Quantum Max Cut on a tree with 5 vertices, with weights

On 5 qubits, hᵢⱼ = (1 − SWAPᵢⱼ)/2 projects on a singlet. Bound the top eigenvalue λ of Σ w hᵢⱼ over the 4 edges:
w = 3 on 1–2, 4–5
w = 2 on 2–3, 3–4

Bounds are rounded outwards (lower ones down, upper ones up). Percentages come from the printed bounds, and the share of λ that the matching achieves is rounded down.

Any state's score bounds λ from below. A maximum cut, {1,3,5} | {2,4}, takes every edge, and scores 10/2 as a product state. Singlets on the matching 1–2, 4–5 leave 1/4 on the other edges, and score 6 + 4/4 = 7.

From above, a star of d edges has Σh ≤ (d+1)/2, so the positive parts of 2⟨h⟩ − 1 form a fractional matching. Its dual, yᵢ + yⱼ ≥ w with y = 3 on {4}, 2 on {2} and 1 on {1} (0 elsewhere), gives λ ≤ (10 + 6)/2 = 8.

Squares of Hermitian operators are nonnegative, and expand by h² = h and {hᵢⱼ, hᵢₖ} = (hᵢⱼ + hᵢₖ − hⱼₖ)/2. Images are under (1 5)(2 4).
  (9 − 7h₁₂ − 4h₂₃)² = 81 − 63h₁₂ − 42h₂₃ − 14h₁₃, weight 1, 2 images
The weighted sum is ≥ 0, with constant 2×81 = 162. Dropping non-edges, each coefficient of −h should reach 21w:
  1–2, 4–5: 63
  2–3, 3–4: 42
So λ ≤ 162/21 < 7.7143.

Diagonalization certifies 7.59534 ≤ λ ≤ 7.59535. Measured from the lower end, the stars are 5.3% off and these squares 1.6%. At level k of a hierarchy, a semidefinite program finds the best sum of squares of degree-k polynomials in Paulis or swaps:
  Pauli level 1 (6 moments): λ ≤ 10.0001, 32% off
  swap level 1 (15 moments): λ ≤ 7.59573, 0.0051% off
  Pauli level 2 (15 moments): λ ≤ 7.59535, <0.001% off
  swap level 2 (15 moments): λ ≤ 7.59535, <0.001% off

Total spin 5/2 scores 0. For each lower total spin S, the top eigenvalue, and its bound from swap level 1 with ⟨hS²⟩ = S(S+1)⟨h⟩ imposed:
  S = 3/2, irrep [4,1], dimension 5 − 1 = 4: x/2 ≈ 4.225, where x² − 12x + 30 = 0; bound 4.225
  S = 1/2, irrep [3,2], dimension 10 − 5 = 5: x/2 ≈ 7.595, where x³ − 26x² + 180x − 240 = 0; bound 7.596
Only S = 1/2 has a bound reaching λ.

By the printed squares alone, the matching achieves 7/7.7143 ≥ 90.7% of λ.